Raising a lower bound a few Pauli strings at a time: two Ge–H σ bonds of digermane with its Ge2–H8 bond stretched to 2.50 Å

Digermane (Ge₂H₆, SMILES [GeH3][GeH3], with its heavy atoms numbered from the left), with its Ge2–H8 bond stretched from 1.50 to 2.50 Å. Bond lengths in Å: Ge2–H6 1.50. We keep 4 electrons in 4 localized RHF/def2-SVP orbitals, and freeze the other 66. Filled in the mean field: 1 = σ(Ge2–H6), 2 = σ(Ge2–H8). Empty: 3 = σ*(Ge2–H8), 4 = σ*(Ge2–H6).

Let a_p and b_p remove an up and a down electron from orbital p, and E_pq = a_p†a_q + b_p†b_q. Then H = Σ h_pq E_pq + ½ Σ (pq|rs) (E_pq E_rs − δ_qr E_ps) is defined by these rounded integrals, with h_pq = h_qp and (pq|rs) = (qp|rs) = (rs|pq). Any others are set to zero. That can drop small repulsion integrals, apart from their mean field, which we add to h. With that and the rounding, this H is only a model of the active space. Energies are in millihartree.
h11 = −1585, h22 = −1209, h33 = −1039, h44 = −926, h12 = −31, h13 = −42, h14 = 33, h23 = −48, h24 = −49, h34 = −53
(11|11) = 570, (11|22) = 219, (11|33) = 266, (11|44) = 485, (22|22) = 412, (22|33) = 374, (22|44) = 232, (33|33) = 379, (33|44) = 273, (44|44) = 458
(13|13) = 15, (14|14) = 114, (23|23) = 119, (24|24) = 11, (34|34) = 17
(11|14) = −86, (11|23) = 60, (11|24) = 30, (22|13) = 21, (22|14) = 26, (22|23) = −72, (22|34) = 18, (33|13) = 12, (33|14) = 33, (33|23) = −38, (33|34) = 10, (44|14) = −72, (44|23) = 60, (44|24) = 22
(12|14) = 12, (13|34) = 13, (14|23) = 11, (23|24) = 11, (24|34) = 10

Number the spin orbitals so that c_p = a_p and c_(p+4) = b_p. The Jordan–Wigner transformation gives each a qubit, with c_j = Z_1⋯Z_(j−1)(X_j + iY_j)/2, so that its occupation is (1 − Z_j)/2. Then H is the average of this sum and its image under the exchange of up and down, j ↔ j + 4:
−2593.25 + 394.5 Z1 + 243 Z2 + 12 Z3 − 222 Z4 − 31 Y1Y2 − 31 X1X2 + 12 Y2Y3 + 12 X2X3 − 35.5 Y3Y4 − 35.5 X3X4 + 109.5 Z1Z2 + 125.5 Z1Z3 + 185.5 Z1Z4 + 142.5 Z1Z5 + 109.5 Z1Z6 + 133 Z1Z7 + 242.5 Z1Z8 − 10.5 Y1Y3 − 10.5 X1X3 + 127.5 Z2Z3 + 110.5 Z2Z4 + 103 Z2Z6 + 187 Z2Z7 + 116 Z2Z8 + 128 Z3Z4 + 94.75 Z3Z7 + 136.5 Z3Z8 + 114.5 Z4Z8 − 15 Y1Z2Y3 − 15 X1Z2X3 − 14 Y2Z3Y4 − 14 X2Z3X4 − 30 Z1Y2Y3 − 30 Z1X2X3 − 30 Z1Y6Y7 − 30 Z1X6X7 − 13 Y1Z3Y4 − 10 Y1Z2Y4 − 13 X1Z3X4 − 10 X1Z2X4 − 3.5 Z2Y3Y4 − 3.5 Z2X3X4 + 36 Y2Y3Z6 + 36 X2X3Z6 − 9 Z2Y7Y8 − 9 Z2X7X8 − 25 Y2Y3Z4 + 19 Y2Y3Z7 − 30 Y2Y3Z8 − 25 X2X3Z4 + 19 X2X3Z7 − 30 X2X3Z8 − 5 Y3Y4Z7 − 5 X3X4Z7 + 6.5 Y1Z2Z3Y4 + 6.5 X1Z2Z3X4 − 9 Z1Y2Z3Y4 − 9 Z1X2Z3X4 − 15 Z1Y6Z7Y8 − 15 Z1X6Z7X8 − 5.5 Y1X2X3Y4 − 5.5 Y1Y2Y3Y4 − 10.5 Y1Z2Y3Z6 − 6 Y1Z2Y3Z7 − 5.5 X1X2X3X4 − 5.5 X1Y2Y3X4 − 10.5 X1Z2X3Z6 − 6 X1Z2X3Z7 + 29.75 Y2Y3Y6Y7 + 59.5 Y2Y3X6X7 − 11 Y2Z3Y4Z8 + 29.75 X2X3X6X7 − 11 X2Z3X4Z8 + 4.25 Y3Y4Y7Y8 + 8.5 Y3Y4X7X8 + 4.25 X3X4X7X8 + 43 Y1Z2Z3Y4Z5 + 43 X1Z2Z3X4Z5 + 6.5 Y1Z2Y3Y7Y8 + 6.5 Y1Z2Y3X7X8 − 13 Y1Z2Z3Y4Z6 − 16.5 Y1Z2Z3Y4Z7 + 36 Y1Z2Z3Y4Z8 + 6.5 X1Z2X3Y7Y8 + 6.5 X1Z2X3X7X8 − 13 X1Z2Z3X4Z6 − 16.5 X1Z2Z3X4Z7 + 36 X1Z2Z3X4Z8 + 5.5 Y2Z3Y4Y6Y7 + 5.5 X2Z3X4Y6Y7 + 5.5 Y2Z3Y4X6X7 + 5 Y2Z3Y4Y7Y8 + 5 Y2Z3Y4X7X8 + 5.5 X2Z3X4X6X7 + 5 X2Z3X4Y7Y8 + 5 X2Z3X4X7X8 + 6 Y1Z2Z3Y4Y5Y6 + 6 X1Z2Z3X4Y5Y6 + 3.75 Y1Z2Y3Y5Z6Y7 + 7.5 Y1Z2Y3X5Z6X7 + 6 Y1Z2Z3Y4X5X6 + 5.5 Y1Z2Z3Y4Y6Y7 + 5.5 Y1Z2Z3Y4X6X7 + 6 X1Z2Z3X4X5X6 + 3.75 X1Z2X3X5Z6X7 + 5.5 X1Z2Z3X4Y6Y7 + 5.5 X1Z2Z3X4X6X7 + 2.75 Y2Z3Y4Y6Z7Y8 + 5.5 Y2Z3Y4X6Z7X8 + 2.75 X2Z3X4X6Z7X8 + 28.5 Y1Z2Z3Y4Y5Z6Z7Y8 + 57 Y1Z2Z3Y4X5Z6Z7X8 + 28.5 X1Z2Z3X4X5Z6Z7X8

E₀ is the lowest energy of this finite-basis H for N↑ = 2 up and N↓ = 2 down electrons. ⟨H⟩ is linear in the moments, the expectation values of Pauli strings. As H is real, we can take the state to be real. Then strings with an odd number of Y's have moment zero, and so do those that change N↑ by an odd number. We also average the state over the exchange, so that images have the same moment. Minimizing ⟨H⟩ over all values of the moments that meet a chosen set of necessary conditions is a semidefinite program, and gives a lower bound (the moment or sum-of-squares hierarchy, or bootstrap).

The conditions that we impose are:
- Box bounds: every moment is within ±1.
- The square O†O has ⟨O†O⟩ ≥ 0 for every real combination O of the operators in a chosen basis, so that their moment matrix ⟨A†B⟩ is positive semidefinite. The basis can hold 1 and any string that is quadratic in the fermions: a single Z, or X or Y on each of two qubits with Z's between them, times i if it has one Y. The matrix has two blocks: mixed, for those that change N↑ by one, and same-spin, for the others. A moment enters the program when it first appears in H or in a condition, so a larger basis can bring new unknowns. So we test a candidate on the known part of its matrix, leaving out the operators whose products with it are new moments.
- Sum rules: ⟨(2N↑ − 4)P⟩ = ⟨(2N↓ − 4)P⟩ = 0 for every operator P that the basis can hold, where 2N↑ = 4 − Z1 − Z2 − Z3 − Z4 and 2N↓ = 4 − Z5 − Z6 − Z7 − Z8.

This H is small enough to diagonalize, so we do that first. To make a trial state, we take the main kets of the exact lowest state, and optimize and round their amplitudes. This trial state, which we don't normalize, gives an upper bound. Its kets give the qubits in order, with Z = 1 on 0 and Z = −1 on 1.
ψ = 500|11001100⟩ − 124|10101010⟩ − 46|01010101⟩ − 13|10011010⟩ − 13|10101001⟩ + 12|10101100⟩ + 12|11001010⟩ + 11|00110011⟩ − 6|01101010⟩ − 6|10100110⟩ − 5|01100110⟩ + 4|10011100⟩ + 4|00111100⟩ + 4|11001001⟩ − 4|10011001⟩ + 4|11000011⟩ + 3|01011010⟩ + 3|10100101⟩ − 2|00110110⟩ − 2|01011001⟩ − 2|10010101⟩ − 2|01100011⟩
Its energy is U ≈ −3771.115, and its correlation energy, counted from its first ket, is 41. By the gap we mean U minus the lower bound, and by a gain or loss a rise or fall of the lower bound. We also use E₀ to judge our progress and decide when to stop.

We start with these operators in the basis:
Block same-spin: 1
The bound is then −5406.

At each step we look for single operators or small groups that would rule out the current minimizer, and shortlist them, mainly by cheap estimates that use ψ. We try each candidate by solving again, and keep the one that raises the bound most per operator. Those that we show or work through are picked afterwards: the winner, and a sample that favours large gains and violations. Choices are made before rounding, and ties or very near ties are broken arbitrarily. Gains, losses and computed bounds follow from the rounded gaps, so a very small gain or loss shows as zero. Moments, matrix entries, weights and other diagnostics are each rounded from unrounded values, so they can disagree in the last digits, or show as zero when small. Numbers are computed in floating point unless they are called proved. Proved bounds are rounded outwards, and the windows between them come from the printed numbers, as do percentages. By the minimizer we mean the optimal moments, taken near their analytic centre if they aren't unique.

The dual solution is a certificate: it writes ⟨H⟩ as the bound plus nonnegative terms, such as weighted squares. A term's slack is its value in ψ, so the slacks add up to the gap and show where the bound, or ψ, falls short. In a tight certificate, an operator's square can therefore have a large weight only if the operator nearly annihilates ψ. A certificate's split into squares isn't unique, so squares that we quote in different places can come from different splits.

Step 1. The gap is 1635. We try 12 candidates, and show 11.
Terms with most slack, taking at most one from each block: 42(1 + ⟨Z1Z5⟩) has 84; 40(1 + ⟨Z2Z6⟩) has 80; 39(1 − ⟨Z1Z7⟩) has 74.
(a) The minimizer has ⟨Z1Z5⟩ = −1 (1.00 in ψ) and ⟨Z1⟩ = −1. For O = Z1 + Z5 + 1,
⟨O†O⟩ = 3 + 2⟨Z1Z5⟩ + 4⟨Z1⟩ = 3.00 − 2.00 − 4.00 = −3.00, against 1.1 in ψ.
Adding Z1 and Z5 would constrain ⟨Z1Z5⟩ and ⟨Z1⟩, whose box-bound terms have slack 84 + 5 = 89. They gain 207, though neither helps alone.
(b) The minimizer has ⟨Z1Z7⟩ = 1 (−0.87 in ψ) and ⟨Z3⟩ = 1. For O = Z1 − Z7 + 1,
⟨O†O⟩ = 3 − 2⟨Z1Z7⟩ + 2⟨Z1⟩ − 2⟨Z3⟩ = 3.00 − 2.00 − 2.00 − 2.00 = −3.00, against 1.0 in ψ.
Adding Z1 and Z7 would constrain ⟨Z1Z7⟩, ⟨Z3⟩ and ⟨Z1⟩, whose box-bound terms have slack 74 + 13 + 5 = 92. They gain 207, though neither helps alone.
Gains from other candidates: Y1Z2Z3Y4, X2X3 and Y6Y7 → 34; X1Z2Z3X4, Y2Y3 and Y6Y7 → 34; X1Z2Z3X4, Y2Y3 and X6X7 → 34; Z2 and Z6 → 165; Z2 and Z8 → 203; Z3 and Z5 → 207; Z4 and Z6 → 203; iY4Z5X6, Y4Z5Y6 and iX4Z5Y6 → 203; iY4Z5X6, X4Z5X6 and iX4Z5Y6 → 203.
We keep Z1 and Z5. To see why Z1 and the constant go together, note that Z1|11001100⟩ = −|11001100⟩. So this ket of ψ is annihilated by Z1 + 1. Its square averages to 0.035 in ψ, against 1.0 for Z1 alone. The new certificate has Z1 in the square of Z1 + Z5 + 1.83, with weight 52.

Step 2. The gap is 1428. We try 31 candidates, and show 5.
The off-diagonal moments that lower the minimizer's energy most, relative to ψ, are ⟨Y1Z2Z3Y4X5Z6Z7X8⟩ = −1 (−0.18 in ψ; coefficient 57 in ⟨H⟩, counting every term with this moment), ⟨Y1Z2Z3Y4Z5⟩ = −1 (0.00 in ψ; coefficient 43 in ⟨H⟩) and ⟨X1Z2Z3X4Z5⟩ = −1 (0.00 in ψ; coefficient 43 in ⟨H⟩).
Gains from some candidates: iX1Y2 → 48; iY5X6 → 48; X5X6 and iX5Y6 → 61; Y6Z7Y8 → 44; iY4Z5X6, X4Z5X6 and iX4Z5Y6 → 183.
A larger group can help where its members can't. So when progress is slow, we may also add many of a block's operators at once, and repeatedly drop those that the certificate needs least. Of the groups along the way that are small enough for one step (never over 14) and keep over 15% of the gain that the pruning starts with, we take the one that gains most per operator. Blocks that lack fewer than four operators are left out. A dash means that the operators added gain too little to be worth pruning, or that pruning left no such group. In blocks same-spin and mixed the pruning starts from only 40 of the missing operators.
block | missing operators | gain from all | group left by pruning | its gain | per operator
same-spin | 54 | 1417 | X1Z2Z3X4, Z2, Z3, iY5X6, Y5Z6Z7Y8, Z6, Y6Y7 | 610 | 87
mixed | 64 | 1336 | X1Z2Z3Z4Z5X6, iY2Z3Z4Z5X6, Y2Z3Z4Z5Z6Y7, iY2Z3Z4Z5Z6Z7X8, X2Z3Z4Z5X6, X2Z3Z4Z5Z6X7, iX2Z3Z4Z5Z6Z7Y8, Y3Z4Z5Y6, Y3Z4Z5Z6Y7 | 357 | 40
We keep X1Z2Z3X4, Z2, Z3, iY5X6, Y5Z6Z7Y8, Z6 and Y6Y7.

Step 3. The gap is 818. We try 30 candidates, and show 12.
Terms with most slack: the square of Z2 − 0.93 Y5Z6Z7Y8 + 0.91 Z3 − 0.71 X1Z2Z3X4 + … with weight 38 has 56; 38(1 + ⟨X2X3Z6⟩) has 36; 36(1 − ⟨Y3Y4⟩) has 35.
(a) The minimizer has ⟨X3X4Z7⟩ = 1 (−0.01 in ψ; coefficient −5 in ⟨H⟩), ⟨Z2X3X4⟩ = 1 (0.01 in ψ; coefficient −3.5 in ⟨H⟩) and ⟨Z2Z7⟩ = −0.95. For O = Z3 + Z6 − X7X8,
⟨O†O⟩ = 3 + 2⟨Z2Z7⟩ − 2⟨X3X4Z7⟩ − 2⟨Z2X3X4⟩ = 3.00 − 1.90 − 2.00 − 2.00 = −2.90, against 1.0 in ψ.
Adding X7X8 would bring in the new moment ⟨X1Z2Z3X4X7X8⟩, and constrain ⟨X3X4⟩, ⟨Z2X7X8⟩, ⟨Y1Z2Y3Z4⟩, ⟨Z1X7X8⟩ and 3 more, whose box-bound terms have slack 35 + 6 + 5 + 3 + 5 = 54. It gains 84.
(b) The minimizer has ⟨Y1Z2Z3Y4X5Z6Z7X8⟩ = −0.74 (−0.18 in ψ; coefficient 57 in ⟨H⟩), ⟨Y1X2X3Y4⟩ = 0.59 (0.01 in ψ; coefficient −5.5 in ⟨H⟩), ⟨X2Z3X4⟩ = 0.52 (0.01 in ψ; coefficient −14 in ⟨H⟩) and ⟨X1Z2Z3X4Y6Y7⟩ = −0.09. For O = X1Z2Z3X4 + Y5Z6Z7Y8 + 0.6 Y6Y7 − 0.5 iX1Y2,
⟨O†O⟩ = 2.61 + 2⟨Y1Z2Z3Y4X5Z6Z7X8⟩ + 1.2⟨X1Z2Z3X4Y6Y7⟩ − ⟨X2Z3X4⟩ − 1.2⟨Y1X2X3Y4⟩ = 2.61 − 1.48 − 0.11 − 0.52 − 0.71 = −0.21, against 2.2 in ψ.
Adding iX1Y2 would bring in the new moment ⟨X1Y2Y5X6⟩. It gains 7.
Gains from other candidates: iX1Z2Y3 → 36; X2X3 → 107; iY5Z6Z7X8 → 50; iX5Y6 → 21; X5Z6Z7X8 → 60; iY6Z7X8 → 38; Y6Z7Y8 → 42; X6X7 → 93; Z8 → 55; X2Z3Z4X5, Y3Z4Y5 and iX4Y5 → 34.
We keep X2X3.

In tables, O combines the new operators, and perhaps some already in the basis, so that its square has a negative average at the minimizer.

Step 4. The gap is 711. We try 30 candidates, and show 9.
Off the diagonal, the energy is lowered most by ⟨X1Z2Z3X4Z8⟩ = −1 (0.00 in ψ; coefficient 36 in ⟨H⟩), ⟨Y3Y4⟩ = 1 (0.01 in ψ; coefficient −35.5 in ⟨H⟩) and ⟨X3X4⟩ = 1 (0.01 in ψ; coefficient −35.5 in ⟨H⟩).
The minimizer has ⟨X1X3⟩ = 1 (0.00 in ψ; coefficient −10.5 in ⟨H⟩), ⟨X1Z2X3Y7Y8⟩ = −1 (0.00 in ψ; coefficient 6.5 in ⟨H⟩), ⟨X1Z2X3X7X8⟩ = −1 (0.00 in ψ; coefficient 6.5 in ⟨H⟩), ⟨Z3Z4⟩ = 0.85, ⟨Z2Y7Y8⟩ = 1 and ⟨Z2X7X8⟩ = 1. For O = X1Z2X3 − Z2 + Y7Y8 + X7X8,
⟨O†O⟩ = 4 − 2⟨X1X3⟩ + 2⟨X1Z2X3Y7Y8⟩ + 2⟨X1Z2X3X7X8⟩ − 2⟨Z2Y7Y8⟩ − 2⟨Z2X7X8⟩ − 2⟨Z3Z4⟩ = 4.00 (diagonal) − 11.70 (cross terms) = −7.70, against 2.2 in ψ.
Adding X1Z2X3, Y7Y8 and X7X8 would bring in 6 new moments, and constrain ⟨Y3Y4⟩, ⟨X3X4⟩, ⟨X1Z2X3Z6⟩, ⟨X1Z2X3Y7Y8⟩ and 15 more, whose box-bound terms have slack 35 + 35 + 7 + 7 + 54 = 138. They gain 158, and separately they gain 29, 81 and 82.
Other candidates:
add | O | ⟨O†O⟩ | in ψ | gain
iY3X4, Z4 | Z3 − iY3X4 − Z4 | −2.7 | 1.2 | 57
Y3Y4 | Z2 − Y3Y4 + 1 | −2.9 | 1.2 | 84
X6X7 | X1Z2Z3X4 + X2X3 + X6X7 | −2.7 | 2.0 | 64
Z7 | Z7 − 0.8 X1Z2Z3X4 + 0.7 Z6 | −0.88 | 0.73 | 101
Y7Y8 | Z2 − Y7Y8 + 1 | −2.9 | 1.2 | 81
X7X8 | Z2 − X7X8 + 1 | −2.9 | 1.2 | 82
Z8 | Z8 + 0.8 X1Z2Z3X4 + 0.7 Z5 | −0.88 | 0.73 | 101
iY3Z4Z5Z6Z7X8, iX4Z5Z6Y7, X4Z5Z6Z7X8 | iY3Z4Z5Z6Z7X8 + iX4Z5Z6Y7 − X4Z5Z6Z7X8 | −3.0 | 3.0 | 17
We keep Z7. Note that Z7|11001100⟩ = −Z6|11001100⟩. So this ket of ψ is annihilated by Z7 + Z6. Its square averages to 0.004 in ψ, against 1.0 for Z7 alone. The new certificate has Z7 in the square of Z5 + 0.99 Z6 + 0.89 Z7 + 1.09 + …, with weight 123.

Step 5. The gap is 610. We try 31 candidates, and show 13.
Terms with most slack: the square of Z7 + 0.84 Z3 + 0.83 Z2 − 0.77 Y5Z6Z7Y8 + … with weight 44 has 57; 36(1 − ⟨Y3Y4⟩) has 35; 36(1 − ⟨X3X4⟩) has 35.
(a) The minimizer has ⟨Z1X6Z7X8⟩ = 1 (−0.01 in ψ; coefficient −15 in ⟨H⟩), ⟨X2Z3X4⟩ = 0.62 (0.01 in ψ; coefficient −14 in ⟨H⟩) and ⟨Z1⟩ = −0.97. For O = iX2Z3Z4Y5 − 0.9 X2Z3Z4X5 + 0.9 iY4X5,
⟨O†O⟩ = 2.62 + 1.8⟨Z1⟩ − 1.8⟨Z1X6Z7X8⟩ − 1.62⟨X2Z3X4⟩ = 2.62 − 1.75 − 1.80 − 1.00 = −1.93, against 0.85 in ψ.
Adding X2Z3Z4X5, iX2Z3Z4Y5 and iY4X5 would constrain ⟨Z1X6Z7X8⟩, whose box-bound term has slack 9. They gain 20.
(b) The minimizer has ⟨Y3Y4⟩ = 1 (0.01 in ψ; coefficient −35.5 in ⟨H⟩), ⟨X3X4⟩ = 1 (0.01 in ψ; coefficient −35.5 in ⟨H⟩) and ⟨Z3Z4⟩ = 0.89. For O = Z7 − iY7X8 + iX7Y8,
⟨O†O⟩ = 3 − 2⟨X3X4⟩ − 2⟨Y3Y4⟩ − 2⟨Z3Z4⟩ = 3.00 − 2.00 − 2.00 − 1.78 = −2.78, against 1.2 in ψ.
Adding iY7X8 and iX7Y8 would bring in the new moment ⟨Y1X2Y3X4⟩, and constrain ⟨Y3Y4⟩ and ⟨X3X4⟩, whose box-bound terms have slack 35 + 35 = 70. They gain 86, and separately they gain 59 and 66.
Gains from other candidates: X2Z3X4 → 49; iX2Z3Y4 → 36; iY3X4 → 64; Y3Y4 → 86; iX3Y4 and Z4 → 59; iY5Z6X7 → 46; iY6X7 → 40; iX6Y7 → 52; iY7X8 → 59; X7X8 → 90; Y7Y8 → 90.
We keep X7X8. The new certificate has X7X8 in the square of Z6 + 0.92 Z5 − 0.29 X7X8 + 0.21 Z2 + 1.62 + …, with weight 77, and its cross terms with X7X8 supply all of the coefficient −9 of ⟨Z2X7X8⟩ in ⟨H⟩.

Step 6. The gap is 520. We try 30 candidates.
Off the diagonal, the energy is lowered most by ⟨Y1Z2Z3Y4X5Z6Z7X8⟩ = −0.78 (−0.18 in ψ; coefficient 57 in ⟨H⟩), ⟨Y1Z2Z3Y4Y5Z6Z7Y8⟩ = −1 (−0.18 in ψ; coefficient 28.5 in ⟨H⟩), ⟨X1Z2Z3X4X5Z6Z7X8⟩ = −1 (−0.18 in ψ; coefficient 28.5 in ⟨H⟩) and ⟨Y2Y3X6X7⟩ = −0.74 (−0.46 in ψ; coefficient 59.5 in ⟨H⟩).
As a check, we then solve for each operator not yet in block same-spin, with these gains: iY1X2 → 3; Y1Y2 → 7; iY1Z2X3 → 8; Y1Z2Y3 → 29; iY1Z2Z3X4 → 32; Y1Z2Z3Y4 → 18; X1X2 → 10; iX1Y2 → 4; X1Z2X3 → 39; iX1Z2Y3 → 8; iX1Z2Z3Y4 → 35; iY2X3 → 30; Y2Y3 → 17; iY2Z3X4 → 7; Y2Z3Y4 → 47; iX2Y3 → 30; X2Z3X4 → 51; iX2Z3Y4 → 7; iY3X4 → 9; Y3Y4 → 21; X3X4 → 8; iX3Y4 → 0; Z4 → 0; Y5Y6 → 28; iY5Z6X7 → 11; Y5Z6Y7 → 31; iY5Z6Z7X8 → 54; X5X6 → 41; iX5Y6 → 24; X5Z6X7 → 41; iX5Z6Y7 → 11; X5Z6Z7X8 → 24; iX5Z6Z7Y8 → 51; iY6X7 → 39; iY6Z7X8 → 9; Y6Z7Y8 → 48; X6X7 → 27; iX6Y7 → 44; X6Z7X8 → 47; iX6Z7Y8 → 10; iY7X8 → 7; Y7Y8 → 30; iX7Y8 → 25; Z8 → 0.
The best of these is also the best of our candidates. We keep iY5Z6Z7X8. Note that iY5Z6Z7X8|11001100⟩ = Y5Z6Z7Y8|11001100⟩. So this ket of ψ is annihilated by iY5Z6Z7X8 − Y5Z6Z7Y8. Its square averages to 0.037 in ψ, against 1.0 for iY5Z6Z7X8 alone. The new certificate has iY5Z6Z7X8 in the square of Y5Z6Z7Y8 − 0.95 iY5Z6Z7X8 − 0.94 Z6 − 0.85 + …, with weight 73.

Step 7. The gap is 466. We try 30 candidates, and show 12.
(a) The minimizer has ⟨X1Z2Z3X4X6X7⟩ = −1 (−0.01 in ψ; coefficient 5.5 in ⟨H⟩), ⟨X1X2X3X4⟩ = 1 (0.01 in ψ; coefficient −5.5 in ⟨H⟩), ⟨X1Z2Z3X4X5Z6Z7X8⟩ = −1 (−0.18 in ψ; coefficient 28.5 in ⟨H⟩), ⟨X1Y2Y3X4⟩ = 0.51, ⟨Y2Y3X6X7⟩ = −0.61 and ⟨X1Z2Z3X4Y6Y7⟩ = −0.07. For O = X5Z6Z7X8 + 0.8 X2X3 + 0.7 X1Z2Z3X4 + 0.7 Y6Y7,
⟨O†O⟩ = 2.62 + 1.6⟨X1Z2Z3X4X6X7⟩ + 1.4⟨X1Z2Z3X4X5Z6Z7X8⟩ − 1.4⟨X1X2X3X4⟩ − 1.12⟨X1Y2Y3X4⟩ + 1.12⟨Y2Y3X6X7⟩ + 0.98⟨X1Z2Z3X4Y6Y7⟩ = 2.62 (diagonal) − 5.72 (cross terms) = −3.10, against 1.8 in ψ.
Adding X5Z6Z7X8 would constrain ⟨X1Z2Z3X4X5Z6Z7X8⟩, ⟨X1Z2Z3X4X6X7⟩ and ⟨X1X2X3X4⟩, whose box-bound terms have slack 23 + 5 + 5 = 33. It gains 55.
(b) The minimizer has ⟨Z1Y6Z7Y8⟩ = 1 (−0.01 in ψ; coefficient −15 in ⟨H⟩), ⟨Z1⟩ = −0.94 and ⟨Y2Z3Y4⟩ = 0.22. For O = iY1Z2Z3Z4Z5X6 − 0.8 X1Z2Z3Z4Z5X6 + 0.8 iX1Z2Z3Z4Z5Z6Z7Y8,
⟨O†O⟩ = 2.28 + 1.6⟨Z1⟩ − 1.6⟨Z1Y6Z7Y8⟩ − 1.28⟨Y2Z3Y4⟩ = 2.28 − 1.50 − 1.60 − 0.28 = −1.10, against 0.71 in ψ.
Adding iY1Z2Z3Z4Z5X6, X1Z2Z3Z4Z5X6 and iX1Z2Z3Z4Z5Z6Z7Y8 would constrain ⟨Z1Y6Z7Y8⟩, whose box-bound term has slack 9. They gain 13.
Gains from other candidates: X1Z2X3 and Y7Y8 → 71; iX1Z2Z3Y4 → 14; iY2X3 → 30; Y2Y3 → 17; Y2Z3Y4 → 40; iX2Y3 → 31; X2Z3X4 and Y6Z7Y8 → 87; Y3Y4 → 28; Y6Z7Y8 → 41; Y7Y8 → 30.
We keep X5Z6Z7X8. Note that X5Z6Z7X8|11001100⟩ = iY5Z6Z7X8|11001100⟩. So this ket of ψ is annihilated by X5Z6Z7X8 − iY5Z6Z7X8. Its square averages to 0.035 in ψ, against 1.0 for X5Z6Z7X8 alone. The new certificate has X5Z6Z7X8 in the square of iY5Z6Z7X8 − 0.54 Y5Z6Z7Y8 − 0.49 X5Z6Z7X8 + 0.3 Z3 + …, with weight 169.

Step 8. The gap is 411. We try 30 candidates, and show 11.
(a) The minimizer has ⟨X1Z2X3Z7⟩ = 1 (0.00 in ψ; coefficient −6 in ⟨H⟩), ⟨X1Z2X3Z6⟩ = 1 (0.00 in ψ; coefficient −10.5 in ⟨H⟩) and ⟨Z2Z3⟩ = −0.96. For O = X1Z2X3 − Z6 − Z7,
⟨O†O⟩ = 3 − 2⟨X1Z2X3Z6⟩ − 2⟨X1Z2X3Z7⟩ + 2⟨Z2Z3⟩ = 3.00 − 2.00 − 2.00 − 1.92 = −2.92, against 1.0 in ψ.
Adding X1Z2X3 would bring in the new moments ⟨Y1Z2Z3Y4X5Z6X7⟩, ⟨X1Z2Z3X4X5Z6X7⟩ and ⟨X1Z2X3Y6Y7⟩, and constrain ⟨X1Z2X3Z6⟩, ⟨X1Z2X3X7X8⟩, ⟨X1X3⟩, ⟨X1Z2X3Z5⟩ and ⟨X1Z2X3Z7⟩, whose box-bound terms have slack 7 + 7 + 5 + 4 + 2 = 25. It gains 30.
(b) The minimizer has ⟨X2Z3X4Z7⟩ = −1 (0.02 in ψ; coefficient 0 in ⟨H⟩) and ⟨X2Z3X4Z6⟩ = −1 (−0.02 in ψ; coefficient 0 in ⟨H⟩). For O = X2Z3X4 + Z6 + Z7,
⟨O†O⟩ = 3 + 2⟨X2Z3X4Z6⟩ + 2⟨X2Z3X4Z7⟩ + 2⟨Z2Z3⟩ = 3.00 − 2.00 − 2.00 − 1.92 = −2.92, against 1.0 in ψ.
Adding X2Z3X4 would bring in the new moments ⟨Y1Z2Z3Y4X6Z7X8⟩ and ⟨X1Z2Z3X4X6Z7X8⟩, and constrain ⟨Z1X6Z7X8⟩, ⟨X2Z3X4Z7⟩, ⟨X2Z3X4Z6⟩, ⟨X2Z3X4Y6Y7⟩ and 3 more, whose box-bound terms have slack 9 + 6 + 6 + 5 + 14 = 40. It gains 43.
Gains from other candidates: X2Z3X4 and Y6Z7Y8 → 85; X2Z3X4, Y6Z7Y8 and X6Z7X8 → 93; Y3Y4 → 21; Y5Y6 → 22; Y6Z7Y8 → 40; iX6Y7 → 39; X6Z7X8 → 40; Y7Y8 → 43; iY1Z2Z3Z4Z5X6, Y1Z2Z3Z4Z5Z6Z7Y8 and iX1Z2Z3Z4Z5Z6Z7Y8 → 13.
We keep X2Z3X4.

Step 9. The gap is 368. We try 30 candidates, and show 9.
Terms with most slack: the square of Z6 + 0.5 Z2 + 0.45 X2X3 + 0.82 + … with weight 96 has 38; 29(1 + ⟨Y1Z2Z3Y4Y5Z6Z7Y8⟩) has 23.
(a) The minimizer has ⟨Y3Y4Z7⟩ = 1 (−0.01 in ψ; coefficient −5 in ⟨H⟩), ⟨Z2Y7Y8⟩ = 1 (0.01 in ψ; coefficient −9 in ⟨H⟩) and ⟨Z2Z3⟩ = −0.96. For O = Z2 + Z3 − Y7Y8,
⟨O†O⟩ = 3 + 2⟨Z2Z3⟩ − 2⟨Z2Y7Y8⟩ − 2⟨Y3Y4Z7⟩ = 3.00 − 1.92 − 2.00 − 2.00 = −2.92, against 1.0 in ψ.
Adding Y7Y8 would bring in the new moments ⟨X1Z2Z3X4Y7Y8⟩ and ⟨X2X3Y7Y8⟩, and constrain ⟨Z2Y7Y8⟩, ⟨X1Z2X3Z4⟩, ⟨X2Z3X4Y7Y8⟩, ⟨Y2Y4⟩ and 4 more, whose box-bound terms have slack 6 + 5 + 5 + 5 + 8 = 29. It gains 49.
(b) The minimizer has ⟨Y2Z3Y4Z7⟩ = −1 (0.02 in ψ; coefficient 0 in ⟨H⟩) and ⟨Y2Z3Y4Z6⟩ = −1 (−0.02 in ψ; coefficient 0 in ⟨H⟩). For O = Z2 + Z3 + Y6Z7Y8,
⟨O†O⟩ = 3 + 2⟨Z2Z3⟩ + 2⟨Y2Z3Y4Z6⟩ + 2⟨Y2Z3Y4Z7⟩ = 3.00 − 1.92 − 2.00 − 2.00 = −2.92, against 1.0 in ψ.
Adding Y6Z7Y8 would bring in the new moment ⟨X1Z2Z3X4Y6Z7Y8⟩, and constrain ⟨Z1Y6Z7Y8⟩, ⟨Y2Z3Y4Z7⟩, ⟨Y2Z3Y4Z6⟩, ⟨Y2Z3Y4X6Z7X8⟩ and 3 more, whose box-bound terms have slack 9 + 6 + 6 + 5 + 14 = 40. It gains 42.
Gains from other candidates: X1Z2X3, Y3Y4 and Y5Z6Y7 → 80; X1Z2X3, Y3Y4 and X5Z6X7 → 61; Y2Z3Y4 → 43; iX2Y3 → 34; Y3Y4 → 23; iX7Y8 → 9; iY1Z2Z3Z4Z5X6, X1Z2Z3Z4Z5X6 and iX1Z2Z3Z4Z5Z6Z7Y8 → 12.
We keep Y7Y8. Note that Y7Y8|11001100⟩ = −X7X8|11001100⟩. So this ket of ψ is annihilated by Y7Y8 + X7X8. Its square averages to 0.27 in ψ, against 1.0 for Y7Y8 alone. The new certificate has Y7Y8 in the square of iY5Z6Z7X8 − 0.96 Y7Y8 − 0.9 X7X8 + 1.71 + …, with weight 13.

Step 10. The gap is 319. We try 30 candidates, and show 13.
(a) The minimizer has ⟨Y2Y3X6X7⟩ = −0.90 (−0.46 in ψ; coefficient 59.5 in ⟨H⟩) and ⟨Z3⟩ = 0.98. For O = Y6Y7 + 0.7 X2X3 − 0.7 iY6X7,
⟨O†O⟩ = 1.98 + 1.4⟨Y2Y3X6X7⟩ − 1.4⟨Z3⟩ = 1.98 − 1.26 − 1.37 = −0.65, against 0.10 in ψ.
Adding iY6X7 would bring in the new moment ⟨Y1X2Y3X4⟩. It gains 40.
(b) The minimizer has ⟨Y2Z3Y4Z7⟩ = −1 (0.02 in ψ; coefficient 0 in ⟨H⟩), ⟨Y2Z3Y4Z6⟩ = −1 (−0.02 in ψ; coefficient 0 in ⟨H⟩) and ⟨Z2Z3⟩ = −0.92. For O = Y2Z3Y4 + Z6 + Z7,
⟨O†O⟩ = 3 + 2⟨Y2Z3Y4Z6⟩ + 2⟨Y2Z3Y4Z7⟩ + 2⟨Z2Z3⟩ = 3.00 − 2.00 − 2.00 − 1.84 = −2.84, against 1.0 in ψ.
Adding Y2Z3Y4 would bring in the new moments ⟨Y1Z2Z3Y4Y6Z7Y8⟩ and ⟨X1Z2Z3X4Y6Z7Y8⟩, and constrain ⟨Z1Y6Z7Y8⟩, ⟨Y2Z3Y4Z7⟩, ⟨Y2Z3Y4Z6⟩, ⟨Y2Z3Y4Y6Y7⟩ and 2 more, whose box-bound terms have slack 9 + 6 + 6 + 5 + 10 = 36. It gains 40.
Gains from other candidates: Y1Z2Z3Y4 → 35; X1Z2X3 → 29; iX1Z2Z3Y4 → 2; iY2X3 → 32; X5X6 → 17; iX5Y6 → 10; X5Z6X7 → 16; iY6Z7X8 and iX6Z7Y8 → 10; Y6Z7Y8 → 34; iX6Y7 → 40; iY1Z2Z3Z4Z5X6, Y1Z2Z3Z4Z5Z6Z7Y8 and iX1Z2Z3Z4Z5Z6Z7Y8 → 12.
We keep iY6X7.

Step 11. The gap is 278.5. We try 30 candidates.
Off the diagonal, the energy is lowered most by ⟨Y1Z2Z3Y4Y5Z6Z7Y8⟩ = −1 (−0.18 in ψ; coefficient 28.5 in ⟨H⟩), ⟨Y2Y3Y6Y7⟩ = −1 (−0.46 in ψ; coefficient 29.75 in ⟨H⟩), ⟨X2X3X6X7⟩ = −1 (−0.46 in ψ; coefficient 29.75 in ⟨H⟩) and ⟨Z1Y6Z7Y8⟩ = 1 (−0.01 in ψ; coefficient −15 in ⟨H⟩).
As a check, we then solve for each operator not yet in block same-spin, with these gains: iY1X2 → 0.6; Y1Y2 → 15.0; iY1Z2X3 → 0.7; Y1Z2Y3 → 24.5; iY1Z2Z3X4 → 1.9; Y1Z2Z3Y4 → 35.0; X1X2 → 14.9; iX1Y2 → 0.8; X1Z2X3 → 26.4; iX1Z2Y3 → 0.7; iX1Z2Z3Y4 → 2.1; iY2X3 → 7.2; Y2Y3 → 24.5; iY2Z3X4 → 2.1; Y2Z3Y4 → 37.0; iX2Y3 → 5.4; iX2Z3Y4 → 2.2; iY3X4 → 0.1; Y3Y4 → 8.4; X3X4 → 8.3; iX3Y4 → 0.0; Z4 → 0.0; Y5Y6 → 21.2; iY5Z6X7 → 2.3; Y5Z6Y7 → 14.5; X5X6 → 16.6; iX5Y6 → 11.6; X5Z6X7 → 15.4; iX5Z6Y7 → 1.8; iX5Z6Z7Y8 → 9.0; iY6Z7X8 → 3.0; Y6Z7Y8 → 30.0; X6X7 → 38.5; iX6Y7 → 5.5; X6Z7X8 → 7.1; iX6Z7Y8 → 1.2; iY7X8 → 1.8; iX7Y8 → 1.6; Z8 → 0.0.
The best of these is also the best of our candidates. We keep X6X7.

Step 12. The gap is 240.0. We try 30 candidates, and show 10.
(a) The minimizer has ⟨Z1Y6Z7Y8⟩ = 1 (−0.01 in ψ; coefficient −15 in ⟨H⟩) and ⟨Z4⟩ = 0.97. For O = Y1Z2Z3Z4Z5Z6Z7Y8 − 0.7 iY1Z2Z3Z4Z5Z6Z7X8 − 0.7 X1Z2Z3Z4Z5X6,
⟨O†O⟩ = 1.98 − 1.4⟨Z4⟩ − 1.4⟨Z1Y6Z7Y8⟩ = 1.98 − 1.36 − 1.40 = −0.78, against 0.62 in ψ.
Adding iY1Z2Z3Z4Z5Z6Z7X8, Y1Z2Z3Z4Z5Z6Z7Y8 and X1Z2Z3Z4Z5X6 would constrain ⟨Z1Y6Z7Y8⟩, whose box-bound term has slack 9. They gain 11.0.
(b) The minimizer has ⟨Y2Z3Y4Z7⟩ = −1 (0.02 in ψ; coefficient 0 in ⟨H⟩), ⟨Y2Z3Y4Z6⟩ = −1 (−0.02 in ψ; coefficient 0 in ⟨H⟩) and ⟨Z2Z3⟩ = −0.92. For O = Y2Z3Y4 + Z6 + Z7,
⟨O†O⟩ = 3 + 2⟨Y2Z3Y4Z6⟩ + 2⟨Y2Z3Y4Z7⟩ + 2⟨Z2Z3⟩ = 3.00 − 2.00 − 2.00 − 1.84 = −2.84, against 1.0 in ψ.
Adding Y2Z3Y4 would bring in the new moments ⟨Y1Z2Z3Y4Y6Z7Y8⟩ and ⟨X1Z2Z3X4Y6Z7Y8⟩, and constrain ⟨Z1Y6Z7Y8⟩, ⟨Y2Z3Y4Z7⟩, ⟨Y2Z3Y4Z6⟩, ⟨Y2Z3Y4Y6Y7⟩ and 3 more, whose box-bound terms have slack 9 + 6 + 6 + 5 + 15 = 41. It gains 41.8.
Gains from other candidates: Y1Z2Y3, X1Z2X3 and Z8 → 51.9; X1Z2X3 → 26.9; Y2Y3 → 22.4; iY2Z3X4 → 1.2; iX2Z3Y4 → 2.2; Y3Y4 and X3X4 → 17.5; Y5Z6Y7 → 14.3; iY7X8 → 1.5.
We keep Y2Z3Y4.

Steps 13 to 27, showing only what we keep:
step | gap | add | O | ⟨O†O⟩ | in ψ | gain
13 | 198.2 | Y1Z2Z3Y4 | Y1Z2Z3Y4 + 0.6 Y5Z6Z7Y8 + 0.6 Y6Y7 − 0.5 X1Z2Z3X4 | −1.2 | 0.85 | 28.5
14 | 169.7 | X1Z2X3 | X1Z2X3 − Z6 − Z7 | −2.8 | 1.0 | 27.5
15 | 142.2 | Y1Z2Y3 | Y1Z2Y3 − Z6 − Z7 | −2.8 | 1.0 | 26.7
16 | 115.5 | Y2Y3 | Y6Y7 + 0.8 Y2Y3 − 0.6 iY6X7 | −0.58 | 0.20 | 18.5
17 | 97.0 | X5X6 | X5X6 + 0.7 Y1Z2Z3Y4 − 0.7 iY5X6 | −0.75 | 0.60 | 16.6
18 | 80.4 | Y1Y2 | Y5Z6Z7Y8 + 0.7 Y1Y2 − 0.7 iY5Z6Z7X8 | −0.77 | 0.61 | 11.5
19 | 68.9 | Y3Y4 | Y3Y4 + 0.9 Y7Y8 + 0.9 X7X8 | −2.1 | 1.2 | 9.4
20 | 59.5 | X3X4 | X7X8 + 0.9 Y3Y4 + 0.9 X3X4 | −1.8 | 1.2 | 8.5
21 | 51.0 | iY5Z6X7, Y5Z6Y7, X5Z6X7 | Y1Z2Y3 − 0.9 iY5Z6X7 + 0.9 X5Z6X7 + 0.7 Y5Z6Y7 | −1.8 | 1.4 | 20.3
22 | 30.7 | X6Z7X8 | Y2Z3Y4 + X6Z7X8 + 0.8 X3X4 + 0.8 X7X8 | −1.0 | 3.3 | 6.4
23 | 24.32 | iY2Z3X4 | iY2Z3X4 − 0.8 X6Z7X8 − 0.7 Y2Z3Y4 − 0.7 X2Z3X4 | −0.70 | 0.83 | 6.58
24 | 17.74 | Y6Z7Y8 | Y2Z3Y4 − 0.7 iY2Z3X4 + 0.7 Y6Z7Y8 | −0.78 | 0.58 | 2.46
25 | 15.28 | iX5Z6Y7 | Y5Z6Y7 + 0.9 iX5Z6Y7 + 0.4 Y3Y4 + 0.4 X3X4 + 0.3 Y1Z2Y3 | −0.14 | 0.16 | 1.31
26 | 13.97 | X1X2 | X5Z6Z7X8 − 0.9 iY5Z6Z7X8 + 0.5 Y1Y2 + 0.5 X1X2 + 0.2 X1Z2Z3X4 | −0.10 | 0.073 | 0.80
27 | 13.17 | iX6Z7Y8 | X6Z7X8 + 0.9 iX6Z7Y8 − 0.5 Y1Y2 − 0.4 X1X2 + 0.3 X2Z3X4 | −0.11 | 0.19 | 0.81

Step 28. The gap is 12.36. We try 42 candidates, and show 6.
Terms with most slack: the square of Z6 + 0.93 Z2 − 0.85 iY6X7 + 0.67 + … with weight 20 has 4.5.
Off the diagonal, the energy is lowered most by ⟨Y2Y3X6X7⟩ = −0.54 (−0.46 in ψ; coefficient 59.5 in ⟨H⟩), ⟨Y3Y4Y7Y8⟩ = −0.83 (0.01 in ψ; coefficient 4.25 in ⟨H⟩), ⟨X3X4X7X8⟩ = −0.80 (0.01 in ψ; coefficient 4.25 in ⟨H⟩) and ⟨Y1Z2Z3Y4X5Z6Z7X8⟩ = −0.23 (−0.18 in ψ; coefficient 57 in ⟨H⟩).
Gains from some candidates: iX1Z2Z3Y4 → 0.10; iY6Z7X8 → 0.24; iX6Y7 → 0.27; iY7X8 → 0.06; iX7Y8 → 0.10; iY3Z4Z5Z6Z7X8, Y3Z4Z5Z6Z7Y8 and X4Z5Z6X7 → 0.00.
We again add many operators at once and prune them. In block mixed the pruning starts from only 40 of the missing operators.
block | missing operators | gain from all | group left by pruning | its gain | per operator
same-spin | 20 | 1.36 | Z4, iX5Z6Z7Y8, iY7X8, iX7Y8, Z8 | 0.99 | 0.20
mixed | 64 | 11.49 | iY1Z2Z3Z4X5, X1Z2Z3Z4X5, iX1Z2Z3Z4Y5, iY2Z3Z4Z5X6, X2Z3Z4Z5X6, iX2Z3Z4Z5Y6, Y3Z4Z5Z6Y7 | 4.79 | 0.68
We keep iY1Z2Z3Z4X5, X1Z2Z3Z4X5, iX1Z2Z3Z4Y5, iY2Z3Z4Z5X6, X2Z3Z4Z5X6, iX2Z3Z4Z5Y6 and Y3Z4Z5Z6Y7.

Steps 29 to 32, showing only what we keep:
step | gap | add | O | ⟨O†O⟩ | in ψ | gain
29 | 7.57 | Y4Z5Z6Z7Y8 | X1Z2Z3Z4X5 − 0.5 iY1Z2Z3Z4X5 − 0.5 iX1Z2Z3Z4Y5 − 0.2 Y4Z5Z6Z7Y8 | −0.027 | 0.0018 | 0.92
30 | 6.65 | iX4Z5Z6Z7Y8 | Y4Z5Z6Z7Y8 − 0.9 iX4Z5Z6Z7Y8 − 0.4 Y3Z4Z5Z6Y7 | −0.16 | 0.20 | 1.15
31 | 5.50 | iX6Y7 | iY5Z6Z7X8 − Y5Z6Z7Y8 − 0.9 iY6X7 − 0.9 iX6Y7 − 0.2 Y1Z2Z3Y4 | −0.055 | 0.0055 | 0.67
32 | 4.83 | iX5Z6Z7Y8 | (no short one found with round coefficients and a sizeable violation) | – | – | 0.29

Step 33. The gap is 4.54. We try 30 candidates, and show 7.
Off the diagonal, the energy is lowered most by ⟨Y2Y3X6X7⟩ = −0.496 (−0.464 in ψ; coefficient 59.5 in ⟨H⟩), ⟨Y2Y3Z6⟩ = −0.09 (−0.06 in ψ; coefficient 36 in ⟨H⟩), ⟨X2X3Z6⟩ = −0.09 (−0.06 in ψ; coefficient 36 in ⟨H⟩) and ⟨X2X3X6X7⟩ = −0.499 (−0.464 in ψ; coefficient 29.75 in ⟨H⟩).
Gains from some candidates: iX1Z2Z3Y4 → 0.19; iX2Z3Y4 → 0.18; Y2Z3Z4Z5Y6 → 0.08; Y2Z3Z4Z5Z6Y7 → 0.19; iY3Z4Z5Z6X7 → 0.12; Y3Z4Z5Z6Z7Y8 and Y4Z5Z6Y7 → 0.25; iX3Z4Z5Z6Y7 and iY4Z5Z6Z7X8 → 0.25.
We again add many operators at once and prune them. In block mixed the pruning starts from only 40 of the missing operators.
block | missing operators | gain from all | group left by pruning | its gain | per operator
same-spin | 18 | 0.97 | iY7X8, iX7Y8 | 0.41 | 0.21
mixed | 55 | 3.78 | Y2Z3Z4Z5Y6, Y2Z3Z4Z5Z6Y7, X2Z3Z4Z5Z6X7, Y3Z4Z5Y6, X3Z4Z5X6 | 0.70 | 0.14
We keep iY7X8 and iX7Y8.

With 49 operators added, the bound is −3775.25 and the gap is 4.13. We stop here to keep the program small.

Gains from completing one block: same-spin → 0.56; mixed → 3.39.
Putting every allowed operator into the basis would leave a gap of 0.523.

To see which of the first 18 choices still matter, we take each out of the final basis in turn:
operators | gain when added | loss if removed now
Z1, Z5 | 207 | 22.93
X1Z2Z3X4, Z2, Z3, iY5X6, Y5Z6Z7Y8, Z6, Y6Y7 | 610 | 532
X2X3 | 107 | 16.92
Z7 | 101 | 28.4
X7X8 | 90 | 5.47
iY5Z6Z7X8 | 54 | 0.27
X5Z6Z7X8 | 55 | 30.3
X2Z3X4 | 43 | 2.59
Y7Y8 | 49 | 5.52
iY6X7 | 40 | 0.05
X6X7 | 38.5 | 17.11
Y2Z3Y4 | 41.8 | 0.40
Y1Z2Z3Y4 | 28.5 | 0.11
X1Z2X3 | 27.5 | 3.52
Y1Z2Y3 | 26.7 | 3.50
Y2Y3 | 18.5 | 16.88
X5X6 | 16.6 | 0.01
Y1Y2 | 11.5 | 12.11

The sum-of-squares certificate for the conditions that we chose, rounded to rational numbers and verified in exact arithmetic, proves E₀ ≥ −3775.25. These are some of its main squares:
weight | operator | slack
87 | iY5Z6Z7X8 − 0.71 Y5Z6Z7Y8 − 0.58 X5Z6Z7X8 + 0.3 Z3 + … | 0.29
70 | X1Z2Z3Z4X5 − 0.6 iY1Z2Z3Z4X5 − 0.42 iX1Z2Z3Z4Y5 − 0.18 iX4Z5Z6Z7Y8 + … | 0.31
53 | Z7 + 0.93 Z6 + 0.79 Z2 + 0.57 Z3 + … | 0.51
41 | iX5Z6Z7Y8 + 0.71 X5Z6Z7X8 + 0.52 Y6Y7 + 0.32 Y5Z6Z7Y8 + … | 0.22
37 | X2Z3Z4Z5X6 − 0.49 Y3Z4Z5Z6Y7 − 0.45 iY2Z3Z4Z5X6 − 0.44 iX2Z3Z4Z5Y6 + … | 0.40
25 | iX6Y7 + 0.58 Y6Y7 + 0.51 Z2 + 0.37 X6X7 + … | 0.20

With the trial state, we have proved −3775.25 ≤ E₀ ≤ −3771.11, a window of 4.14, or 10% of ψ's correlation energy. Our earlier diagonalization gave E₀ ≈ −3771.20, so the lower bound is off by 4.05 and the upper by 0.09.